Ground-state bootstrap of a pair of double wells

On the whole of ℝ², with ħ = 1, H = ½(p_x² + p_y²) + V and
  V = −2(x² + y²) + 0.5(x⁴ + y⁴) + 0.25xy + 0.5(x + y).
Bound the ground energy E₀ on both sides.

Bounds, including derived ones, are rounded outwards (lower ones down, upper ones up). Widths, growth factors and percentages come from the printed numbers, and keep two significant digits.

Expanded, V = 0.5x⁴ + 0.5y⁴ − 2x² + 0.25xy − 2y² + 0.5x + 0.5y. The ground state is invariant under (x, y) → (y, x). The partial derivatives of V are
  V_x = 2x³ − 4x + 0.25y + 0.5
  V_y = 2y³ + 0.25x − 4y + 0.5
Stationarity, ⟨[H, O]⟩ = 0, gives
  O = xp_x: ⟨p_x²⟩ = 2⟨x⁴⟩ − 4⟨x²⟩ + 0.25⟨xy⟩ + 0.5⟨x⟩
  O = p_x: 2⟨x³⟩ − 4⟨x⟩ + 0.25⟨y⟩ + 0.5 = 0
So E₀ = ⟨ε⟩, with ε = 1.5x⁴ + 1.5y⁴ − 4x² + 0.5xy − 4y² + 0.75x + 0.75y.

Every state has ⟨O†O⟩ ≥ 0, and the ground state also has ⟨O†[H, O]⟩ ≥ 0, as O cannot lower its energy. For O = ∂_x + W, with a polynomial W, these are ⟨P⟩ ≥ 0 and ⟨N⟩ ≥ 0, where
  P = xV_x + W² − W_x, N = ½V_xx − 2WV_x + 0.5|∇W|², and likewise in the other variables.

From below:
  O = ∂_x + 0.4 + 0.4x + 0.3y − 0.5x² + 0.3y²: P₁ = 2.25x⁴ − 0.3x²y² + 0.09y⁴ − 0.4x³ − 0.3x²y + 0.24xy² + 0.18y³ − 4.24x² + 0.49xy + 0.33y² + 1.82x + 0.24y − 0.24
  O = ∂_y + 0.4 + 0.3x + 0.4y + 0.3x² − 0.5y²: P₂ = 0.09x⁴ − 0.3x²y² + 2.25y⁴ + 0.18x³ + 0.24x²y − 0.3xy² − 0.4y³ + 0.33x² + 0.49xy − 4.24y² + 0.24x + 1.82y − 0.24
  ε − 0.5P₁ − 0.5P₂ = 0.33x⁴ + 0.3x²y² + 0.33y⁴ + 0.11x³ + 0.03x²y + 0.03xy² + 0.11y³ − 2.045x² + 0.01xy − 2.045y² − 0.28x − 0.28y + 0.24
This equals −4.3 + vᵀGv, where the positive pivots of G's Gaussian elimination show that it is a sum of squares:
  v = (y², x², y, x, 1), G = [0.33, 0.15, 0.055, 0.015, −1.03; 0.15, 0.33, 0.015, 0.055, −1.03; 0.055, 0.015, 0.015, 0.005, −0.14; 0.015, 0.055, 0.005, 0.015, −0.14; −1.03, −1.03, −0.14, −0.14, 4.54], pivots ≈ 0.33, 0.26, 0.0055, 0.0020, 0.098
Hence E₀ ≥ −4.3.

From above:
  O = ∂_x + 1.7x: N₃ = −6.8x⁴ + 16.6x² − 0.85xy − 1.7x − 0.555
  O = ∂_y + 1.7y: N₄ = −6.8y⁴ − 0.85xy + 16.6y² − 1.7y − 0.555
  −ε − 0.23N₃ − 0.23N₄ − 0.07V_x − 0.07V_y = 0.064x⁴ + 0.064y⁴ − 0.14x³ − 0.14y³ + 0.182x² − 0.109xy + 0.182y² − 0.0965x − 0.0965y + 0.1853
This equals 0 + vᵀGv:
  v = (y², x², y, x, 1), G = [0.064, 0, −0.07, 0, 0; 0, 0.064, 0, −0.07, 0; −0.07, 0, 0.182, −0.0545, −0.04825; 0, −0.07, −0.0545, 0.182, −0.04825; 0, 0, −0.04825, −0.04825, 0.1853], pivots ≈ 0.064, 0.064, 0.11, 0.077, 0.094
Hence E₀ ≤ 0.

Give weight 1 to x and y and weight 2 to each momentum. Both conditions, for all O up to a total weight, and stationarity, for products of two such O, form a semidefinite program in the moments. Its least and greatest ⟨H⟩ bound E₀, and its duals are checked exactly. The width between the bounds is relative to the zero-point energy, E₀ − min V ≈ 2.55.

constraints | free moments | lower | upper | width | seconds
⟨V⟩ with position moments only | 8 | −4.9168 | none | — | 0.02
weight 2, without ⟨O†[H, O]⟩ ≥ 0 | 7 | −4.16 | none | — | 0.02
weight 2 (8 operators) | 10 | −4.16 | −0.26 | 1.5 | 0.04
weight 3 (16 operators) | 20 | −2.57 | −0.42 | 0.84 | 0.07
weight 4 (30 operators) | 30 | −2.3681 | −1.61 | 0.30 | 0.2
weight 5 (50 operators) | 48 | −2.36226 | −2.327 | 0.014 | 0.8
weight 6 (80 operators) | 65 | −2.3620715 | −2.3608 | 5.0×10⁻⁴ | 3
weight 7 (120 operators) | 93 | −2.36206641 | −2.362040 | 1.0×10⁻⁵ | 12
weight 8 (175 operators) | 119 | −2.36206625 | −2.36206620 | 2.0×10⁻⁸ | 41

Trial states give E₀ ≤ −2.3574 (Hartree product) and E₀ ≤ −2.36206624 (44 oscillator states a variable). The bootstrap's upper bound passes the first at weight 6.

With constraints left out at weight 6, each bound's distance from the opposite end of the best interval, [−2.36206625, −2.36206624], grows by the factor in brackets:

restriction | lower | upper
momenta appear in no product | −2.57 (×40000) | −0.31 (×1600)
no product of two momenta | −2.36265 (×110) | −1.74 (×490)
no O above weight 2 mixes variables | −2.36296 (×170) | −2.22 (×110)
⟨O†O⟩ only without momenta | −2.36218 (×22) | −2.351 (×8.7)
⟨O†[H, O]⟩ ≥ 0 only to weight 5, stationarity kept | −2.36220 (×25) | −2.328 (×27)

The same constraints bound other means. The further columns are uncertified.

mean of | certified at weight 6 | a loose optimum at weight 2, without ⟨O†[H, O]⟩ ≥ 0 | Hartree product state
x | [−1.0809, −1.0771] | −0.055 | −1.10
x² | [1.6016, 1.6028] | 2.13 | 1.61
xy | [1.1225, 1.1319] | −1.43 | 1.21
x⁴ | [3.8350, 3.8389] | 4.56 | 3.85
p_x² | [1.0058, 1.0091] | 0.22 | 1.02

O = x − y + 0.36x² − 0.36y² + 0.03x³ − 0.03y³ has zero mean, ⟨O[H, O]⟩ ≤ 0.3044 and ⟨O²⟩ ≥ 0.5125, so E₁ − E₀ ≤ 0.594 (diagonalization gives 0.472). A Gaussian with variances 0.2 and 0.2, centred at (−1.2, −1.2), gives E₀ ≤ −2.228, above the best upper bound by 5.3% of the zero-point energy. The harmonic approximation min V + ½Σω, with min V ≈ −4.917 and ω ≈ 2.84, 2.92, gives −2.037, which is provably too high.